Shooting with a truncated series for a quadratic-plus-quartic potential in three dimensions

(a) A particle in three dimensions has H = −∇² + V with V = r⁴/2 + r²/4 (ħ²/2m = 1). E₀ is its lowest energy with angular momentum ℓ = 2. Enclose E₀ with a few terms of a Taylor series.
(b) As in (a), with ℓ = 3.

(a) Writing ψ = r²Yf(r), with Y a spherical harmonic, makes f a radial function in 7 dimensions, with ∇²f = f″ + 6f′/r and weight r⁶.

Solve (H − E)Pφ = 0 by a series P = Σcₙrⁿ with c₀ = 1, and cut it off, leaving (H − E)Pφ = Rφ. If P > 0 and R ≥ 0, Barta's inequality gives E₀ ≥ E. If R ≤ 0 up to a first zero of P, then Pφ cut off there is a trial state, and E₀ ≤ E.

With E = 8 and φ = e^(−r²), n(n + 5)cₙ = (4n − 2)cₙ₋₂ − (15/4)cₙ₋₄ + (1/2)cₙ₋₆. So c₂ = 6/14 = 3/7 and c₄ = (6 − 15/4)/36 = 1/16. Stopping there,
  P = r⁴/16 + 3r²/7 + 1 > 0
  R = r⁸/32 − 9r⁶/448 + 15r⁴/56 = (1/32)r⁴(r² − 9/28)² + 6639r⁴/25088 ≥ 0
so E₀ ≥ 8.

With E = 19/2 and φ = e^(−3r²/4), n(n + 5)cₙ = (3n − 5)cₙ₋₂ − 2cₙ₋₄ + (1/2)cₙ₋₆. So c₂ = 1/14 and c₄ = (1/2 − 2)/36 = −1/24. Stopping there,
  P(3) = 1 + 9/14 − 27/8 < 0
  −R = r⁸/48 − 5r⁶/42 + 31r⁴/168 = (1/48)r⁴(r² − 20/7)² + 17r⁴/1176 ≥ 0 up to r = 3
so E₀ ≤ 19/2 = 9.5.

So 8.00 ≤ E₀ ≤ 9.50, a gap of 16% of the height above the bottom of the well. Numerically (uncertified) E₀ ≈ 9.136. On the same scale the lower bound misses it by 12%, and the upper by 4.0%.

(b) Writing ψ = r³Yf(r), with Y a spherical harmonic, makes f a radial function in 9 dimensions, with ∇²f = f″ + 8f′/r and weight r⁸.

With E = 11 and φ = e^(−r²), n(n + 7)cₙ = (4n − 1)cₙ₋₂ − (15/4)cₙ₋₄ + (1/2)cₙ₋₆. So c₂ = 7/18 and c₄ = (35/6 − 15/4)/44 = 25/528. Stopping there,
  P = 25r⁴/528 + 7r²/18 + 1 > 0
  R = 25r⁸/1056 + 107r⁶/6336 + 23r⁴/176 ≥ 0
so E₀ ≥ 11.

With E = 51/4 and φ = e^(−r²), n(n + 7)cₙ = (4n − 11/4)cₙ₋₂ − (15/4)cₙ₋₄ + (1/2)cₙ₋₆. So c₂ = (21/4)/18 = 7/24, c₄ = (371/96 − 15/4)/44 = 1/384 and c₆ = (85/1536 − 35/32 + 1/2)/78 = −827/119808. Stopping there,
  P(4) = 1 + 14/3 + 2/3 − 3308/117 < 0
  −R = 827r¹⁰/239616 − 4343r⁸/159744 + 809r⁶/12288 = (827/239616)r⁶(r² − 4)² + 203r⁸/479232 + 5087r⁶/479232 ≥ 0 up to r = 4
so E₀ ≤ 51/4 = 12.75.

So 11.00 ≤ E₀ ≤ 12.75, a gap of 14% of the height above the bottom of the well. Numerically (uncertified) E₀ ≈ 12.482. On the same scale the lower bound misses it by 12%, and the upper by 2.1%.